Moment hierarchy for the spin-1 Heisenberg model on a bond-depleted body-centred cubic lattice, J = (1, 0.4, 1, 0.5)

Spins 1 sit on an infinite body-centred cubic lattice with 1/5 of its bonds removed. Its 3D cell has five sites (A1 to A4, B), and A2(−1,0,0) is A2 shifted by (−1,0,0) cells. Each cell's 16 bonds form four symmetry classes:
class 1, J₁ = 1: A1–A2, A1–A2(−1,0,0), A3–A4, A3–A4(−1,0,0) (making chains)
class 2, J₂ = 0.4: A1–A3(−1,0,1), A1–A4(−1,−1,1), A2–A3(−1,0,0), A2–A4(−1,−1,0) (making squares)
class 3, J₃ = 1: A1–A3(0,0,1), A1–A4(0,−1,1), A2–A3, A2–A4(0,−1,0) (making squares)
class 4, J₄ = 0.5: A1–B(0,−1,0), A2–B, A3–B(−1,0,−1), A4–B (making four-arm stars)
H = Σ J Sᵢ·Sⱼ counts each bond once, with ħ = 1. Bound the ground-state energy per site, e.

Bounds and proved ranges are rounded outwards (lower ends down, upper ends up), and a tiny safety margin can shift even round values. Gaps and percentages come from the printed numbers.

Let c₁, c₂, c₃, c₄ be the means of ⟨S·S⟩ over each class. Then e = 0.8 c₁ + 0.32 c₂ + 0.8 c₃ + 0.4 c₄. Squares give a first bound. Their four-spin terms cancel by S×S = iS, and an unbonded pair is given its extreme S·S.
Let S be A1's spin, and L₁ the sum over A2, A2(−1,0,0), L₂ the sum over A3(−1,0,1), A4(−1,−1,1), L₃ the sum over A3(0,0,1), A4(0,−1,1) and L₄ the spin of B(0,−1,0). For U = −6.69 S − L₁ − 0.38 L₂ − L₃ − L₄ + iS×(L₁ + 0.38 L₂ + L₃ + L₄) and V = 6.69 + S·(L₁ + 0.38 L₂ + L₃ + L₄),
  0 ≤ U†·U + V² = 134.2683 + 37.14 S·L₁ + 14.82 S·L₂ + 37.14 S·L₃ + 37.14 S·L₄ + 3L₁² + 2.28 L₁·L₂ + 6L₁·L₃ + 6L₁·L₄ + 0.4332 L₂² + 2.28 L₂·L₃ + 2.28 L₂·L₄ + 3L₃² + 6L₃·L₄ + 3L₄².
On average S·L₁ = 2c₁, S·L₂ = 2c₂, S·L₃ = 2c₃, S·L₄ = c₄, L₁² ≤ 6, L₁·L₂ ≤ 4, L₁·L₃ ≤ 4, L₁·L₄ ≤ 2, L₂² ≤ 6, L₂·L₃ ≤ 4, L₂·L₄ ≤ 2, L₃² ≤ 6, L₃·L₄ ≤ 2 and L₄² = 2, so 74.28 c₁ + 29.64 c₂ + 74.28 c₃ + 37.14 c₄ ≥ −249.6675.
Multiplying by 0.01077 gives e ≥ −2.68892 + R, with the remainder R = 0.000005 c₁ + 0.00078 c₂ + 0.000005 c₃ + 0.000003 c₄ (rounded away from zero). Since c₁ ≥ −2, c₂ ≥ −2, c₃ ≥ −2 and c₄ ≥ −2, R ≥ −0.00159. So e ≥ −2.6906.

Any state bounds e from above. These repeat a unit along the given cell vectors, perhaps with commuting or disjoint gates on top, so that interval arithmetic can evaluate them on the infinite lattice.
optimized unit | repeated by | e ≤
ten unentangled spins | (1,0,0) (1,−1,1) (0,1,1) | −2.32 + 10⁻⁶
ten spins with 32 commuting gates exp(−iθSᶻSᶻ), one a bond, in local axes | (1,0,0) (1,−1,1) (0,1,1) | −2.5190
two 10-site clusters | (2,0,0) (1,−1,1) (1,−1,−1) | −2.4345
two 10-site clusters joined by six 3-site gates | (2,0,0) (1,−1,1) (1,−1,−1) | −2.4966

The matrix ⟨P†Q⟩ over any list of operators is positive semidefinite in every state. A ground state averaged over symmetries keeps its energy, so entries can be equated under translations and 4 point operations, and many vanish or coincide by spin symmetries and time reversal. Optimizing over the remaining entries, or moments, is a semidefinite program, whose dual certificate is verified in interval arithmetic. Lists are centred on A1 and B, with 1 included, and reach is the sum of an operator's sites' distances from the centre, in bonds. For example, with A1, A2, A3(−1,0,1) as sites 0 to 2, the matrix's real part, summed over components, includes
P \ Q | S₀ | S₁ | S₂ | iS₀×S₁ | iS₀×S₂
S₀ | 2 | c₁ | c₂ | −c₁ | −c₂
S₁ | c₁ | 2 | ⟨S₁·S₂⟩ | c₁ | 0
S₂ | c₂ | ⟨S₁·S₂⟩ | 2 | 0 | c₂
iS₀×S₁ | −c₁ | c₁ | 0 | 4 − c₁ − ⟨(S₀·S₁)²⟩ | 2⟨S₁·S₂⟩ − Re⟨(S₀·S₁)(S₀·S₂)⟩
iS₀×S₂ | −c₂ | 0 | c₂ | 2⟨S₁·S₂⟩ − Re⟨(S₀·S₁)(S₀·S₂)⟩ | 4 − c₂ − ⟨(S₀·S₂)²⟩

rung | operators added (how many at each centre) | moments | e ≥ | relative gap to −2.5190 | uncertified c₁, c₂, c₃, c₄ | seconds
1 | Sᵢ to reach 1 (8+5) | 19 | −4.6401 | 84% | −2.00, −2.00, −2.00, −2.00 | <0.1
2 | Sᵢ·Sⱼ on bonds to reach 1 (7+4) | 46 | −4.6401 | 84% | −2.00, −2.00, −2.00, −2.00 | <0.1
3 | Sᵢ×Sⱼ on bonds to reach 1 (7+4) | 46 | −2.9850 | 18% | −1.31, −1.16, −1.31, −1.31 | <0.1
4 | rank-2 SᵢSⱼ on bonds to reach 1 (7+4) | 46 | −2.9850 | 18% | −1.31, −1.16, −1.31, −1.31 | <0.1
5 | three-spin products to reach 2 (84+24) | 979 | −2.6849 | 6.6% | −1.18, −0.99, −1.18, −1.19 | 0.5
6 | Sᵢ to reach 2 (31+25); Sᵢ·Sⱼ on bonds to reach 3 (46+28); products of spins two steps apart to reach 2 (132+78) | 4032 | −2.6060 | 3.5% | −1.15, −0.99, −1.15, −1.13 | 12
Rank 2 is the symmetric traceless part of the tensor product, and pairs two steps apart get all three products. Three-spin products live on connected triples, as Sᵢ(Sⱼ·Sₖ) and Sᵢ·(Sⱼ×Sₖ). The levels of a four-arm star require 2c₁ + 2c₃ ≥ −5, but rungs 1, 2, 3 and 4 have −8.00, −8.00, −5.24 and −5.24. Rung 5 has −4.72.

Starting from rung 5's −2.6849, each group of operators is either dropped or extended by one shell, and the extensions' gains were used to choose rung 6:
operators | e ≥ if dropped | next reach (how many) | moments | e ≥ if extended
Sᵢ | −2.9865 | 2 (31+25) | 2254 | −2.6771
Sᵢ·Sⱼ on bonds | −2.7419 | 3 (46+28) | 1614 | −2.6826
Sᵢ×Sⱼ on bonds | −4.0779 | 3 (46+28) | 1918 | −2.6754
rank-2 SᵢSⱼ on bonds | −2.6849 | 3 (46+28) | 2222 | −2.6849
products of spins two steps apart | absent | 2 (132+78) | 2594 | −2.6421
three-spin products | −2.9850 | not run | – | –
Dropping Sᵢ×Sⱼ on bonds costs most, 1.393 or 840% of that rung's gap. Of the extensions that were run, that of products of spins two steps apart gains most, 0.0428 or 26% of that rung's gap.

Rung 6 raises the −2.6906 worked out above to −2.6060, with a separate certificate that isn't printed. So −2.6060 ≤ e ≤ −2.5190, which is 0.1990 to 0.2860 below the unentangled state's −2.32. Quantum Monte Carlo on 1440 sites at temperature 1/20 gives an uncertified −2.5469 ± 0.0006, 68% of the way from the lower bound to the upper. Minimizing and maximizing a mean under rung 5 and e ≤ −2.5190 bounds it too.
symmetry-averaged mean | rung 6, uncertified | best trial state | proved range
c₁ | −1.146 | −1.109 | −1.410 to −0.823
c₂ | −0.993 | −0.983 | −1.294 to −0.515
c₃ | −1.151 | −1.109 | not run
c₄ | −1.126 | −1.077 | −1.251 to −0.605
S·S on A1–A1(1,0,0) (2 steps) | 0.938 | not run | ≥ 0.507
S·S on A1–A2(0,0,1) (2 steps) | 0.954 | not run | ≥ 0.317
S·S on A1–B(−1,−1,0) (3 steps) | −1.005 | not run | not run
S·S on A1–A1(0,1,0) (3 steps) | −0.959 | not run | not run
S·S on A1–A2(1,−1,0) (4 steps) | 0.950 | not run | not run

At other values of the spin S, rung 5 and a state with commuting gates, its repeating unit and angles chosen afresh for each row, give these bounds, beside the rung's uncertified means, all divided by S²:
S | e/S² ≥ | e/S² ≤ | relative gap | c₁ | c₂ | c₃ | c₄ | S·S on A1–A1(1,0,0)
1/2 | −3.0527 | −2.7353 | 12% | −1.36 | −0.98 | −1.37 | −1.39 | 0.98
3/2 | −2.5623 | −2.4507 | 4.6% | −1.12 | −1.00 | −1.12 | −1.13 | 0.99
2 | −2.5014 | −2.4173 | 3.5% | −1.09 | −1.00 | −1.09 | −1.09 | 1.00
5/2 | −2.4649 | −2.3975 | 2.8% | −1.07 | −1.00 | −1.07 | −1.07 | 1.00
3 | −2.4407 | −2.3844 | 2.4% | −1.06 | −1.00 | −1.06 | −1.06 | 1.00